Onsager's bound for Cn

In atomic units and in the continuum, 112 electrons around a fixed charge 112 have H = Σ (pᵢ²/2 − 112/rᵢ) + Σ 1/rᵢⱼ, with 6216 pairs. Bound the lowest energy E.

Final and intermediate bounds are rounded outwards (lower ones down, upper ones up), with their coefficients rounded in the safe direction. Gaps and percentages come from the printed numbers.

1. Bare shells. The repulsion is positive and can be dropped. The levels −6272/n², with 2n² places each, fill as 2, 8, 18, 32, 50, 2, so E ≥ −6272·(2 + 8/4 + 18/9 + 32/16 + 50/25 + 2/36) = −567616/9 ≥ −63070.

2. Screened shells. Let v = δ/(e^(δr) − 1). Lowering the centrifugal 1/r² to v² + δv makes −112v solvable (Eckart), with levels −(112/n − nδ/2)²/2 for all ℓ < n. Once n²δ ≥ 224 a level counts as 0, which is higher. Their filled sum is at least
S = −(112 − δ/2)² − 4(56 − δ)² − 9(112/3 − 3δ/2)² − 16(28 − 2δ)² − 25(22.4 − 5δ/2)² = −62720 + 6160δ − 979δ²/4, if δ ≥ 56/9, which unbinds n = 6 and leaves 2 of the 112 at zero energy.
A cloud with potential Q(1/r − v) turns p²/2 − 112/r into Q/112 of the screened operator plus 1 − Q/112 of the bare one, and each is filled separately.

3. One kernel for everything. The kernel w = 1/r − v has a positive Fourier transform (Mathieu's inequality), and w(0) = δ/2. So the w-energy of 112 unit charges and a central −Q, self-energies included, isn't negative: Σ 1/rᵢⱼ ≥ QΣ w(rᵢ) − (112 + Q²)δ/4. Here and below, the rows show the best Q from a scan of integers, and a few others.
Q = 56: E ≥ (1/2)S − (1/2)·63070 − (112/4 + 3136/4)δ ≥ −62900 + 2268δ − 122.4δ², at least −52400 for δ = 9.3.
Q = 74: E ≥ (37/56)S − (19/56)·63070 − (112/4 + 5476/4)δ ≥ −62840 + 2673δ − 161.8δ², at least −51810 for δ = 8.3.
Q = 112: E ≥ S − (112/4 + 12544/4)δ ≥ −62720 + 2996δ − 244.8δ², at least −53570 for δ = 6.3.

4. Onsager's inequality. The kernel (1 − e^(−μr))/r < 1/r is positive definite, and completing its square about a potential u(r)/r with u(0) = 0 gives Σ 1/rᵢⱼ ≥ Σ u(rᵢ)/rᵢ − ½∫(u′² + u″²/μ²)dr − 56μ. For u = Q(1 − rv) the integral term is Q²(δ + δ³/(5μ²))(15 − π²)/36, and (15 − π²)/36 < 1/7. The best μ/δ is near (Q²/980)^(1/3).
Q = 56, μ = 1.5δ: E ≥ (1/2)S − (1/2)·63070 − (3136/7 + 3136/(35·1.5²) + 112·1.5/2)δ ≥ −62900 + 2508δ − 122.4δ², at least −50060 for δ = 10.
Q = 84, μ = 1.9δ: E ≥ (3/4)S − (1/4)·63070 − (7056/7 + 7056/(35·1.9²) + 112·1.9/2)δ ≥ −62810 + 3449δ − 183.6δ², at least −46620 for δ = 9.4.
Q = 112, μ = 2.3δ: E ≥ S − (12544/7 + 12544/(35·2.3²) + 112·2.3/2)δ ≥ −62720 + 4171δ − 244.8δ², at least −44960 for δ = 8.5.

5. A trial state. For this bound, take the filling 1s² 2p⁶ 2s² 3d¹⁰ 3s² 3p⁶ 4f¹⁴ 4s² 4p⁶ 4d¹⁰ 5g¹⁸ 5s² 5p⁶ 5d¹⁰ 5f¹⁴ 6h², which needn't be the atom's own. Average over determinants and drop exchange. By Newton's theorem each pair repels by at most ⟨1/r⟩ of its later member, so each subshell sees a point charge Z* and can be hydrogenic. Within a nodeless one there is a further factor 1 − C(4n, 2n)/16ⁿ, at most 5/8 for 1s, 0.73 for 2p, 0.78 for 3d, 0.81 for 4f, 0.83 for 5g and 0.84 for 6h. Some combination of hydrogenic 4f and 5f is orthogonal to the 4f already chosen, and serves as 5f with energy at most −Z*²/50; likewise for 2s, 3s, 3p, 4s, 4p, 4d, 5s, 5p and 5d.
1s²: Z* = 112 − 5/16 = 111.6875, energy −2·111.6875²/2 ≤ −12474
2p⁶: Z* = 112 − 2 − 2.5·0.73 = 108.175, energy −6·108.175²/8 ≤ −8776
2s²: Z* = 112 − 8 − 0.5 = 103.5, energy −2·103.5²/8 ≤ −2678
3d¹⁰: Z* = 112 − 10 − 4.5·0.78 = 98.49, energy −10·98.49²/18 ≤ −5389
3s²: Z* = 112 − 20 − 0.5 = 91.5, energy −2·91.5²/18 ≤ −930
3p⁶: Z* = 112 − 22 − 2.5 = 87.5, energy −6·87.5²/18 ≤ −2552
4f¹⁴: Z* = 112 − 28 − 6.5·0.81 = 78.735, energy −14·78.735²/32 ≤ −2712
4s²: Z* = 112 − 42 − 0.5 = 69.5, energy −2·69.5²/32 ≤ −301
4p⁶: Z* = 112 − 44 − 2.5 = 65.5, energy −6·65.5²/32 ≤ −804
4d¹⁰: Z* = 112 − 50 − 4.5 = 57.5, energy −10·57.5²/32 ≤ −1033
5g¹⁸: Z* = 112 − 60 − 8.5·0.83 = 44.945, energy −18·44.945²/50 ≤ −727
5s²: Z* = 112 − 78 − 0.5 = 33.5, energy −2·33.5²/50 ≤ −44
5p⁶: Z* = 112 − 80 − 2.5 = 29.5, energy −6·29.5²/50 ≤ −104
5d¹⁰: Z* = 112 − 86 − 4.5 = 21.5, energy −10·21.5²/50 ≤ −92
5f¹⁴: Z* = 112 − 96 − 6.5 = 9.5, energy −14·9.5²/50 ≤ −25
6h²: Z* = 112 − 110 − 0.5·0.84 = 1.58, energy −2·1.58²/72 ≤ −0.069
The sum is −38641.069, and rounding up, E ≤ −38640.

Result: −44960 ≤ E ≤ −38640. Relative to the trial state's total binding, 38640, the gaps are 63.2% (no repulsion), 34.1% (Onsager, one kernel) and 16.4% (Onsager). Screening with Q = 112 closes 74.1% of the first gap.

Uncertified slack: at Q = 112 and δ = 8.5 the true one-particle levels are 1s² −5805, 2s² −1128, 2p⁶ −1122, 3s² −302, 3p⁶ −296, 3d¹⁰ −285, 4s² −61, 4p⁶ −56, 4d¹⁰ −46, 4f¹⁴ −29, 5s² −0.66, with 50 left near zero. They sum to about −27153, against S ≈ −28043, so step 2 loses 890. A numerical mean field with exchange gives −40938, which is 2298 below the trial bound. That leaves 3132 of the gap 6320 to Onsager's step and that estimate's own error.

Second case. Onsager's bound for Lv⁴⁺. 112 electrons around a fixed charge 116 have H = Σ (pᵢ²/2 − 116/rᵢ) + Σ 1/rᵢⱼ, with 6216 pairs.

1. Bare shells. The levels −6728/n², with 2n² places each, fill as 2, 8, 18, 32, 50, 2, so E ≥ −6728·(2 + 8/4 + 18/9 + 32/16 + 50/25 + 2/36) = −608884/9 ≥ −67660.

2. Screened shells. Their filled sum is at least
S = −(116 − δ/2)² − 4(58 − δ)² − 9(116/3 − 3δ/2)² − 16(29 − 2δ)² − 25(23.2 − 5δ/2)² = −67280 + 6380δ − 979δ²/4, if δ ≥ 58/9, which unbinds n = 6 and leaves 2 of the 112 at zero energy.

3. One kernel for everything.
Q = 56: E ≥ (14/29)S − (15/29)·67660 − (112/4 + 3136/4)δ ≥ −67480 + 2268δ − 118.2δ², at least −56610 for δ = 9.6.
Q = 74: E ≥ (37/58)S − (21/58)·67660 − (112/4 + 5476/4)δ ≥ −67420 + 2673δ − 156.2δ², at least −55990 for δ = 8.6.
Q = 112: E ≥ (28/29)S − (1/29)·67660 − (112/4 + 12544/4)δ ≥ −67300 + 2996δ − 236.4δ², at least −57820 for δ = 6.5.

4. Onsager's inequality. The kernel (1 − e^(−μr))/r < 1/r is positive definite, and completing its square about a potential u(r)/r with u(0) = 0 gives Σ 1/rᵢⱼ ≥ Σ u(rᵢ)/rᵢ − ½∫(u′² + u″²/μ²)dr − 56μ. The best μ/δ is near (Q²/980)^(1/3).
Q = 56, μ = 1.5δ: E ≥ (14/29)S − (15/29)·67660 − (3136/7 + 3136/(35·1.5²) + 112·1.5/2)δ ≥ −67480 + 2508δ − 118.2δ², at least −54200 for δ = 11.
Q = 84, μ = 1.9δ: E ≥ (21/29)S − (8/29)·67660 − (7056/7 + 7056/(35·1.9²) + 112·1.9/2)δ ≥ −67390 + 3449δ − 177.3δ², at least −50620 for δ = 9.7.
Q = 112, μ = 2.3δ: E ≥ (28/29)S − (1/29)·67660 − (12544/7 + 12544/(35·2.3²) + 112·2.3/2)δ ≥ −67300 + 4171δ − 236.4δ², at least −48910 for δ = 8.8.
Q = 116, μ = 2.4δ: E ≥ S − (13456/7 + 13456/(35·2.4²) + 112·2.4/2)δ ≥ −67280 + 4256δ − 244.8δ², at least −48790 for δ = 8.7.

5. A trial state.
1s²: Z* = 116 − 5/16 = 115.6875, energy −2·115.6875²/2 ≤ −13383
2p⁶: Z* = 116 − 2 − 2.5·0.73 = 112.175, energy −6·112.175²/8 ≤ −9437
2s²: Z* = 116 − 8 − 0.5 = 107.5, energy −2·107.5²/8 ≤ −2889
3d¹⁰: Z* = 116 − 10 − 4.5·0.78 = 102.49, energy −10·102.49²/18 ≤ −5835
3s²: Z* = 116 − 20 − 0.5 = 95.5, energy −2·95.5²/18 ≤ −1013
3p⁶: Z* = 116 − 22 − 2.5 = 91.5, energy −6·91.5²/18 ≤ −2790
4f¹⁴: Z* = 116 − 28 − 6.5·0.81 = 82.735, energy −14·82.735²/32 ≤ −2994
4s²: Z* = 116 − 42 − 0.5 = 73.5, energy −2·73.5²/32 ≤ −337
4p⁶: Z* = 116 − 44 − 2.5 = 69.5, energy −6·69.5²/32 ≤ −905
4d¹⁰: Z* = 116 − 50 − 4.5 = 61.5, energy −10·61.5²/32 ≤ −1181
5g¹⁸: Z* = 116 − 60 − 8.5·0.83 = 48.945, energy −18·48.945²/50 ≤ −862
5s²: Z* = 116 − 78 − 0.5 = 37.5, energy −2·37.5²/50 ≤ −56
5p⁶: Z* = 116 − 80 − 2.5 = 33.5, energy −6·33.5²/50 ≤ −134
5d¹⁰: Z* = 116 − 86 − 4.5 = 25.5, energy −10·25.5²/50 ≤ −130
5f¹⁴: Z* = 116 − 96 − 6.5 = 13.5, energy −14·13.5²/50 ≤ −51
6h²: Z* = 116 − 110 − 0.5·0.84 = 5.58, energy −2·5.58²/72 ≤ −0.86
The sum is −41997.86, and rounding up, E ≤ −41990.

Result: −48790 ≤ E ≤ −41990. Relative to the trial state's total binding, 41990, the gaps are 61.1% (no repulsion), 33.3% (Onsager, one kernel) and 16.2% (Onsager). Screening with Q = 116 closes 73.5% of the first gap.

Uncertified slack: at Q = 116 and δ = 8.7 the true one-particle levels are 1s² −6233, 2s² −1215, 2p⁶ −1209, 3s² −328, 3p⁶ −322, 3d¹⁰ −310, 4s² −67, 4p⁶ −62, 4d¹⁰ −52, 4f¹⁴ −34, 5s² −1.1, with 50 left near zero. They sum to about −29342, against S ≈ −30299, so step 2 loses 957. A numerical mean field with exchange gives −44485, which is 2495 below the trial bound. That leaves 3348 of the gap 6800 to Onsager's step and that estimate's own error.